Closed-form bounds for a C₁₇H₁₃ radical with three hexagons in the Hubbard model

The molecule is C₁₇H₁₃, with the SMILES [CH2]c1cc2ccccc2c2ccc(C=C)cc12. Its 17 carbons, numbered in that order, have one π orbital each, and the 19 bonds are 1–2–…–15, 16–17, 2–17, 4–9, 10–17 and 13–16. The Hamiltonian is H = −t Σ hᵢⱼ + U Σ nᵢ↑nᵢ↓, where hᵢⱼ = Σσ (c†ᵢσ cⱼσ + h.c.) hops along a bond. Here t = 1 and U = 6, so energies are in units of t.

We bracket E₀, the lowest energy of this finite lattice model with 17 π electrons, from the bond graph and its spectrum. Working figures are rounded, while bounds come from interval arithmetic.

Bounds are rounded outwards (lower ones down, upper ones up), and working figures to the nearest. Gaps and percentages come from the printed bounds.

The graph is bipartite, with the nine atoms 1, 3, 5, 7, 9, 11, 13, 15 and 17 on one sublattice and eight on the other, so by Lieb's theorem the ground state has spin 1/2. Its adjacency matrix A has one zero eigenvalue, and the others are ±x, where y = x² solves y⁸ − 19y⁷ + 144y⁶ − 566y⁵ + 1255y⁴ − 1598y³ + 1135y² − 409y + 57 = 0. So x = 2.4803, 2.0476, 1.7321, 1.4998, 1.1878, 1, 0.7888 and 0.6108. Dropping the repulsion gives E₀ ≥ −2Σx ≥ −22.695.

Langer and Mattis's bound splits H − 25.5 by spin, into two copies of Tσ + 1.5Σsᵢ(nᵢσ − ½), where Tσ is one spin's hopping and sᵢ = 2nᵢ,−σ − 1 = ±1 is conserved. With s the diagonal matrix of those signs, each is at least −½tr√(A² + 2.25 − 1.5(As + sA)). Changing sign on one sublattice reverses only the last term, so by concavity it can be dropped:
E₀ ≥ 25.5 − tr√(A² + 2.25) ≈ 25.5 − 2(2.8986 + 2.5382 + 2.2913 + 2.1212 + 1.9133 + 1.8028 + 1.6948 + 1.6196) − 1.5 = −9.7596, and the certified bound is E₀ ≥ −9.760.

Counting closed walks avoids the eigenvalues. From tr A² = 38, Jensen's inequality gives E₀ ≥ 25.5 − 17√(38/17 + 2.25) ≥ −10.504. The graph has 19 bonds, 27 two-bond paths, 38 three-bond paths, six three-armed stars and three 6-cycles, so tr A⁴ = 2×19 + 4×27 = 146 and tr A⁶ = 2×19 + 12×27 + 6×38 + 12×6 + 12×3 = 698. The Gauss rule with these moments of y = x² has nodes at the roots of 173y² − 1053y + 868, 0.983 and 5.104, with weights 11.834 and 5.166. It can only overestimate √(y + 2.25), whose fourth derivative is negative, so E₀ ≥ −9.788, which recovers 96% of the 0.744 that Jensen lost.

For upper bounds, let the two spins fill the negative levels of −A with opposite staggered potentials ±Δ. At Δ = 2.7, with ω = √(x² + Δ²), each eigenvalue ±x contributes −x²/ω to the hopping energy and Δ/ω to the total staggered moment.

x | eigenvalues | ω | x²/ω | Δ/ω
2.4803 | 2 | 3.6663 | 1.6780 | 0.7364
2.0476 | 2 | 3.3886 | 1.2373 | 0.7968
1.7321 | 2 | 3.2078 | 0.9353 | 0.8417
1.4998 | 2 | 3.0886 | 0.7283 | 0.8742
1.1878 | 2 | 2.9497 | 0.4783 | 0.9153
1.0000 | 2 | 2.8792 | 0.3473 | 0.9378
0.7888 | 2 | 2.8129 | 0.2212 | 0.9599
0.6108 | 2 | 2.7682 | 0.1348 | 0.9754
0.0000 | 1 | 2.7000 | 0.0000 | 1.0000

The hopping energy is −11.5210, and the moment per atom is m = 0.88676. Each atom's double occupancy is (1 − mᵢ²)/4, and uneven moments only lower the total, so this spin-density wave's repulsion is at most 25.5(1 − m²) ≈ 5.4482, and E₀ ≤ −6.072. A self-consistent unrestricted determinant reaches −6.097, with |n↑ − n↓| = 0.95 (1), 0.94 (15), 0.89 (3, 5, 6, 7, 8, 11, 12, 14, 16) and 0.84 (2, 4, 9, 10, 13, 17) on the atoms in brackets.

A product of singlets puts the six-electron ground state on the hexagons {4, 5, 6, 7, 8, 9} and {10, 11, 12, 13, 16, 17} (at most −2.6485 each) and the two-electron one on 2–3 and 14–15 (3 − √13 = −0.6056 each), and leaves one electron on atom 1. The other five bonds average to zero, so E₀ ≤ −6.508.

With the product of singlets, −9.760 ≤ E₀ ≤ −6.508, a gap of 50% of that state's binding energy from separate atoms. Redoing the closed-form constructions at other U gives:

U | E₀ ≥ | ≤ spin-density wave | ≤ product of singlets | gap to the best of these
0.5 | −20.802 | −20.576 | −18.081 | 1.1%
1 | −19.117 | −18.468 | −16.325 | 3.5%
2 | −16.304 | −14.333 | −13.290 | 14%
4 | −12.336 | −8.697 | −8.994 | 37%
8 | −7.995 | −4.636 | −5.040 | 59%
16 | −4.501 | −2.360 | −2.613 | 72%